The scattering parameter of the finite-range potential 1 − r⁴ in two dimensions, |m| = 1, bounded by its Born series

In the continuum in two dimensions, H = −∇² + g v(r) (ħ = 1, mass ½), with v(r) = 1 − r⁴ for r < 1 and v = 0 beyond. At zero energy and |m| = 1 the radial function R approaches r − a/r. How tightly do N Born terms confine a at g = 50 and g = −5.3, and what changes with |m| = 2?

Bounds are rounded outwards (lower ones down, upper ones up), as is the limit on the eigenvalues x, but coefficients in formulas go to the nearest. Percentages, except shares of μ, come from the printed numbers.

Expand R/r = Σ(−g)ⁿfₙ from the free solution f₀ = 1. Later orders are bounded and solve −fₙ₊₁″ − 3fₙ₊₁′/r = v fₙ with fₙ₊₁′(1) = −2fₙ₊₁(1). Then a = m₀g − m₁g² + m₂g³ − …, with mₙ = fₙ₊₁(1).

v f₀ = 1 − r⁴
f₁ = 1/6 − r²/8 + r⁶/48
m₀ = 1/16 = 0.0625
v f₁ = 1/6 − r²/8 − r⁴/6 + 7r⁶/48 − r¹⁰/48
f₂ = 47/2304 − r²/48 + r⁴/192 + r⁶/288 − 7r⁸/3840 + r¹²/8064
m₁ = 11/1680 ≈ 0.006547619
v f₂ = 47/2304 − r²/48 − 35r⁴/2304 + 7r⁶/288 − 9r⁸/1280 − r¹⁰/288 + 157r¹²/80640 − r¹⁶/8064
f₃ = 117797/50803200 − 47r²/18432 + r⁴/1152 + 35r⁶/110592 − 7r⁸/23040 + 3r¹⁰/51200 + r¹²/48384 − 157r¹⁴/18063360 + r¹⁸/2903040
m₂ = 1859/2580480 ≈ 0.0007204086
m₃ = 265399/3321077760, m₄ ≈ 8.878459×10⁻⁶, m₅ ≈ 9.867111×10⁻⁷, m₆ ≈ 1.096655×10⁻⁷

These are moments of a positive measure μ on the eigenvalues x of the Birman–Schwinger kernel K = √v (−∇²)⁻¹ √v, and a = ∫ g dμ/(1 + gx). Here Tr K = 1/6 ≈ 0.16667 and Tr K² = 5/384 ≈ 0.013021, which exceeds each x², so 0 < x < 1/8.7. For g > −8.7, Jensen's inequality for dμ shows that (g/16)/(1 + 11g/105) is below a for repulsion and above it for attraction. For x dμ it gives a ≤ g/16 − (11g²/1680)/(1 + 169g/1536). For (1 − 8.7x)dμ, whose mean is (m₁ − 8.7m₂)/(m₀ − 8.7m₁) = 803/15872, it gives a ≥ (30752g/3110065)/(1 + 803g/15872) + 0.0526121g/(1 + 10g/87). With m₀m₂ − m₁² = 3113/1445068800, m₀m₃ − m₁m₂ ≈ 2.7763×10⁻⁷ and m₁m₃ − m₂² ≈ 4.2547×10⁻⁹, the two-point Gauss rule sharpens the first formula to (g/16 + 0.00150731g²)/(1 + 0.128879g + 0.00197505g²). Decimals are shown rounded, while these formulas, the Born sums and the bounds use unrounded ones. The tables use such rules for N moments, fixing nodes at the ends of the range as needed (Radau, Lobatto), and gaps are relative to a as found by direct integration.

At g = 50 the series diverges, its radius being below m₀/m₁ ≈ 9.545:
N | Born sum | lower | upper | gap
1 | 3.125 | 0.463 | 3.13 | 476%
2 | −13.24 | 0.500 | 0.699 | 36%
3 | 76.81 | 0.529 | 0.608 | 14%
4 | −422.7 | 0.5567 | 0.591 | 6.1%
5 | 2352 | 0.5574 | 0.56076 | 0.60%
6 | −13070 | 0.559741 | 0.56056 | 0.15%
7 | 72610 | 0.559753 | 0.559817 | 0.011%
Direct integration (uncertified) gives 0.559806, so the upper bound has 91% of the slack at N = 4. The hard sphere's a ≤ 1 beats the upper bound up to N = 1.

At g = −5.3 the sector has no bound state, since 5.3 < 8.7:
N | Born sum | lower | upper | gap
1 | −0.3312 | −0.848 | −0.331 | 67%
2 | −0.5152 | −0.802 | −0.744 | 7.5%
3 | −0.6224 | −0.7852 | −0.7724 | 1.6%
4 | −0.6855 | −0.7785 | −0.775760 | 0.35%
5 | −0.7226 | −0.775923 | −0.7758260 | 0.013%
6 | −0.7445 | −0.7758328 | −0.775828800 | 0.00052%
Direct integration (uncertified) gives −0.775828834, so the four-term sum misses by 12% and the Gauss rule by 0.0089%.

With |m| = 2, R approaches r² − a/r², R/r² = Σ(−g)ⁿfₙ, f₀ = 1 and −fₙ₊₁″ − 5fₙ₊₁′/r = v fₙ with fₙ₊₁′(1) = −4fₙ₊₁(1):
v f₀ = 1 − r⁴
f₁ = 1/12 − r²/12 + r⁶/60
m₀ = 1/60 ≈ 0.01666667
v f₁ = 1/12 − r²/12 − r⁴/12 + r⁶/10 − r¹⁰/60
f₂ = 13/2880 − r²/144 + r⁴/384 + r⁶/720 − r⁸/960 + r¹²/11520
m₁ = 7/11520 ≈ 0.0006076389
v f₂ = 13/2880 − r²/144 − 11r⁴/5760 + r⁶/120 − 7r⁸/1920 − r¹⁰/720 + 13r¹²/11520 − r¹⁶/11520
f₃ = 3047/14515200 − 13r²/34560 + r⁴/4608 + 11r⁶/345600 − r⁸/11520 + r¹⁰/38400 + r¹²/138240 − 13r¹⁴/2903040 + r¹⁸/4561920
m₂ = 283/11404800 ≈ 0.00002481411
m₃ = 4993/4790016000
Now Tr K = 1/12 ≈ 0.083333 and Tr K² = 1/480 ≈ 0.0020833, so 0 < x < 1/21. For g > −21, (2475g/338816)/(1 + 329g/14850) + (47579g/5082240)/(1 + g/21) ≤ a ≤ g/60 − (7g²/11520)/(1 + 283g/6930). At g = 50 that is 0.311 ≤ a ≤ 0.334, around the integrated 0.32179, a gap of 7.1% instead of 14%. The Gauss rule (g/60 + 0.000254915g²)/(1 + 10553g/203910 + 4591g²/11535480) gives a ≥ 0.32091. Numerically, the largest x is 1/23.52 instead of 1/8.997, and its share of μ 81% instead of 93%.